An electron in a hard sphere with an axial octupole and a magnetic field

In atomic units and without spin, H = ½(p + A)² + 8(2z³ − 3x²z − 3y²z), with A = 4(−y, x, 0), in the continuum ball r < 1, with ψ = 0 at its wall. Enclose E, the lowest level with L_z = 0. Levels are counted within that sector.

Bounds are rounded outwards (lower ones and floors down, upper ones up). Gaps come from the printed numbers.

Split off U = 8(2z³ − 3x²z − 3y²z) + 8(x² + y²), which is at least −16 in the ball. The rest, including 4L_z, separates, and local energies bound its first levels:
level | orbital | at least | with U = −16
1 | 1s | 4.93 | −11.07
2 | 2p | 10.09 | −5.91
3 | 3d | 16.60 | 0.60
4 | 2s | 19.73 | 3.73
5 | 4f | 24.41 | 8.41
6 | 3p | 29.83 | 13.83

Try f = (1 − r)Y(0, 0), where Y(ℓ, m) are normalized spherical harmonics with Condon–Shortley signs.
  (2z³ − 3x²z − 3y²z)Y(0, 0) = r³[(2√7/7)Y(3, 0)], and ⟨r³⟩ = 5/28.
  (x² + y²)Y(0, 0) = r²[(2/3)Y(0, 0) − (2√5/15)Y(2, 0)], and ⟨r²⟩ = 2/7.
With ⟨½p²⟩ = 5, E ≤ 5 + 32/21 ≤ 6.53, and the variance is 9.720. Temple's bound E ≥ ⟨H⟩ − variance/(ρ − ⟨H⟩) needs a floor ρ under level 2 but above ⟨H⟩, and −5.91 is too low.

To raise it, replace U by sU − 16(1 − s), so that every level rises with s. A floor ρ for one level then stays valid at larger s. There, each negative root of (H − ρ)v = μ(H − ρ)²v in a basis gives a floor ρ + 1/μ for one of the levels below (Lehmann). With 105 polynomials, and each s chosen beforehand from their Ritz values:
s | floor used | new floors, from level 1 | seconds, given the matrices
0.25 | 13.83 for level 6 | −6.71, −1.64, 5.00, 8.14, 12.91 | 0.005
0.5 | 12.91 for level 5 | −2.37, 2.56, 9.36, 12.51 | 0.004
0.65 | 12.51 for level 4 | 0.22, 5.05, 11.94 | 0.004
1 | 11.94 for level 3 | 6.22, 10.76 | 0.004
With ρ = 10.76 as the floor for level 2, the single function f gives about 6.524 − 9.720/4.236, so E ≥ 4.2. Four orthogonal functions, each normalized, do better:
function | row of H | row of H² | coefficient
(1 − r)Y(0, 0) | 6.524, 1.008, −0.823, 1.489 | 52.28, 35.45, −21.37, 57.90 | 20
(1 − r)(r − 1/2)Y(0, 0) | 1.008, 22.778, −0.871, 1.969 | 35.45, 721.50, −40.92, 123.89 | −1
r²(1 − r)Y(2, 0) | −0.823, −0.871, 19.939, 1.484 | −21.37, −40.92, 553.24, 77.20 | 1
r³(1 − r)Y(3, 0) | 1.489, 1.969, 1.484, 29.756 | 57.90, 123.89, 77.20, 1301.79 | −1
That mixture has ⟨H⟩ ≈ 2551.985/403 ≈ 6.332, ⟨H²⟩ ≈ 19074.95/403 ≈ 47.33 and variance 7.24, so 4.6 ≤ E ≤ 6.4.

Lehmann's lower bound is Temple's for the best mixture. Here it and Ritz's upper bound use polynomials in r, x, y and z that vanish at the wall, and Δ ≈ 4.54 is the distance to level 2.
degree | functions | Lehmann from 10.76 | Ritz | gap/Δ | seconds, given the matrices
1 | 1 | 4.2 | 6.6 | 0.53 | 0.003
2 | 3 | 4.4 | 6.5 | 0.46 | 0.003
3 | 6 | 5.81 | 6.35 | 0.12 | 0.003
4 | 10 | 6.08 | 6.25 | 0.037 | 0.003
5 | 15 | 6.215 | 6.231 | 0.0035 | 0.003
7 | 28 | 6.2261 | 6.2279 | 4.0e-4 | 0.004
9 | 45 | 6.227622 | 6.227698 | 1.7e-5 | 0.004
11 | 66 | 6.2276933 | 6.2276947 | 3.1e-7 | 0.007
The first floor, −5.91, is below E itself.

The best function has ⟨2z³ − 3x²z − 3y²z⟩ ≈ −0.0276 (f has 0) and ⟨x² + y²⟩ ≈ 0.162 (f has 0.190), and its largest weights are 0.9874 on Y(0, 0), 0.0058 on Y(2, 0), 0.0053 on Y(3, 0), 0.0014 on Y(1, 0) and 7.2e-5 on Y(4, 0) (uncertified).

Scaling the applied fields:
factor | steps in s | level 2's floor before | after | lower | upper
0.1 | 1 | 8.49 | 10.10 | 4.9488 | 4.9489
0.3 | 1 | 5.29 | 10.16 | 5.0603 | 5.0604
0.7 | 3 | −1.11 | 10.44 | 5.5962 | 5.5963
1 | 4 | −5.91 | 10.76 | 6.2276 | 6.2277
1.3 | 6 | −10.71 | 11.15 | 6.9901 | 6.9902